A wire network of seven cells at flux 1/4 per square

1 2 · ·
3 4 5 ·
6 6 5 7
6 6 7 7

Equal digits mark the unit squares of one cell, and thin wires follow the cells' outlines. With f = 1/4 flux quanta per square, bound the lowest eigenvalue λ of (−i d/ds − a)², where a is the vector potential along a wire and junctions are Kirchhoff. In a superconductor, λ sets the Little–Parks shift of Tc.

Bounds are rounded outwards (lower ones down, upper ones up). Percentages come from the printed bounds.

From the picture's lower left corner, the junctions are at A(1, 4), B(0, 3), C(1, 3), D(2, 3), E(0, 2), F(1, 2), G(2, 2), H(3, 2), I(2, 1), J(2, 0). A ring of length P whose flux is δ from an integer costs at least (2πδ/P)². Share out each wire's kinetic energy among rings:

cells enclosed | wires | P | flux | level | share | share×level ≥
1 | AB AC BC | 4 | 1/4 | π²/64 | 1/6 | 0.0257
5 | DG DH GI HI | 6 | 1/2 | π²/36 | 1/6 | 0.0456
7 | HI HJ IJ | 8 | 3/4 | π²/256 | 1/6 | 0.0064
1, 3 | AB AC BE CF EF | 6 | 1/2 | π²/36 | 1/6 | 0.0456
2, 4 | AC AD CF DG FG | 6 | 1/2 | π²/36 | 1/6 | 0.0456
2, 3, 4 | AC AD BC BE DG EF FG | 8 | 3/4 | π²/256 | 1/6 | 0.0064
3, 4, 6 | BC BE CD DG EJ GI IJ | 10 | 3/2 | π²/100 | 1/3 | 0.0328
4, 5, 7 | CD CF DH FG GI HJ IJ | 12 | 3/2 | π²/144 | 1/3 | 0.0228
4, 5, 6, 7 | CD CF DH EF EJ HJ | 14 | 5/2 | π²/196 | 1/3 | 0.0167
2, 3, 4, 6, 7 | AC AD BC BE DG EJ GI HI HJ | 18 | 5/2 | π²/324 | 1/6 | 0.0050

No wire's shares may exceed 1 in all, and each wire collects share×level from every ring through it. The phase θ is for later.

wire | cells beside it | ℓ | θ = 2πf∫x dy | share used | cost per probability
AB | 1 | 2 | 0 | 1/3 | 0.0257 + 0.0456 = 0.0713
AC | 1, 2 | 1 | −π/2 | 5/6 | 0.0257 + 0.0456 + 0.0456 + 0.0064 + 0.0050 = 0.1283
AD | 2 | 2 | −π | 1/2 | 0.0456 + 0.0064 + 0.0050 = 0.0570
BC | 1, 3 | 1 | 0 | 5/6 | 0.0257 + 0.0064 + 0.0328 + 0.0050 = 0.0699
BE | 3 | 1 | 0 | 5/6 | 0.0456 + 0.0064 + 0.0328 + 0.0050 = 0.0898
CD | 2, 4 | 1 | 0 | 1 | 0.0328 + 0.0228 + 0.0167 = 0.0723
CF | 3, 4 | 1 | −π/2 | 1 | 0.0456 + 0.0456 + 0.0228 + 0.0167 = 0.1307
DG | 4, 5 | 1 | −π | 1 | 0.0456 + 0.0456 + 0.0064 + 0.0328 + 0.0050 = 0.1354
DH | 5 | 2 | −3π/2 | 5/6 | 0.0456 + 0.0228 + 0.0167 = 0.0851
EF | 3, 6 | 1 | 0 | 2/3 | 0.0456 + 0.0064 + 0.0167 = 0.0687
EJ | 6 | 4 | 0 | 5/6 | 0.0328 + 0.0167 + 0.0050 = 0.0545
FG | 4, 6 | 1 | 0 | 2/3 | 0.0456 + 0.0064 + 0.0228 = 0.0748
GI | 5, 6 | 1 | −π | 1 | 0.0456 + 0.0328 + 0.0228 + 0.0050 = 0.1062
HI | 5, 7 | 2 | −3π/2 | 1/2 | 0.0456 + 0.0064 + 0.0050 = 0.0570
HJ | 7 | 5 | −4π | 1 | 0.0064 + 0.0228 + 0.0167 + 0.0050 = 0.0509
IJ | 6, 7 | 1 | −π | 5/6 | 0.0064 + 0.0328 + 0.0228 = 0.0620

The cheapest wire bounds the whole, so λ ≥ 0.0509, set by HJ. From above, London's trial state has constant modulus. If its phase winds (0, 0, 0, 0, 1, 1, 1) times around the cells, its loop currents 2πj obey Kirchhoff's equations, with lengths as resistances and winding − flux as the source:

4j₁ − j₂ − j₃ = −1/4
−j₁ + 4j₂ − j₄ = −1/4
−j₁ + 4j₃ − j₄ − j₆ = −1/4
−j₂ − j₃ + 4j₄ − j₅ − j₆ = −1/4
−j₄ + 6j₅ − j₆ − 2j₇ = 1 − 1/2
−j₃ − j₄ − j₅ + 8j₆ − j₇ = 1 − 1
−2j₅ − j₆ + 8j₇ = 1 − 3/4

Thus j ≈ (−0.1232, −0.1199, −0.1230, −0.1063, 0.0801, −0.0124, 0.0497), and Σj×(right side) ≈ 0.1706. Times 4π², over the total length 27, this gives λ ≤ 0.2495. The windings (0, 0, 0, 1, 0, 1, 1) give the next-lowest value, 0.2769.

Solving on each wire gives an exact count. The levels below k² number Σ⌊kℓ/π⌋ plus the negative pivots of the Hermitian matrix with diagonal Σ cot kℓ and off-diagonals −Σexp(iθ)/sin kℓ.

Here every kℓ is below π, so only the pivots count.

k | pivots, A to J | count
0.3282 | 5.53, 6.69, 8.44, 6.85, 4.41, 5.49, 5.89, 2.04, 4.74, 0.0017 | 0
0.3283 | 5.53, 6.68, 8.44, 6.85, 4.41, 5.49, 5.88, 2.04, 4.74, −0.00066 | 1

The count gives 0.107715 ≤ λ ≤ 0.107781. The rings reach 47% of that upper bound, and London's exceeds it by 131%.

The three methods at this and other fields:

flux f | rings' bound, best shares | λ | London's bound | windings
1/16 | 0.0342 | 0.0588 to 0.0589 | 0.0647 | (0, 0, 0, 0, 0, 0, 0)
1/8 | 0.0640 | 0.117 to 0.118 | 0.127 | (0, 0, 0, 0, 0, 1, 0)
3/16 | 0.0545 | 0.125 to 0.126 | 0.175 | (0, 0, 0, 0, 0, 1, 1)
1/4 | 0.0544 | 0.107715 to 0.107781 | 0.250 | (0, 0, 0, 0, 1, 1, 1)
3/8 | 0.0339 | 0.0898 to 0.0899 | 0.309 | (1, 0, 0, 0, 1, 2, 1)
1/2 | 0.0795 | 0.143 to 0.144 | 0.292 | (0, 1, 1, 0, 1, 2, 2)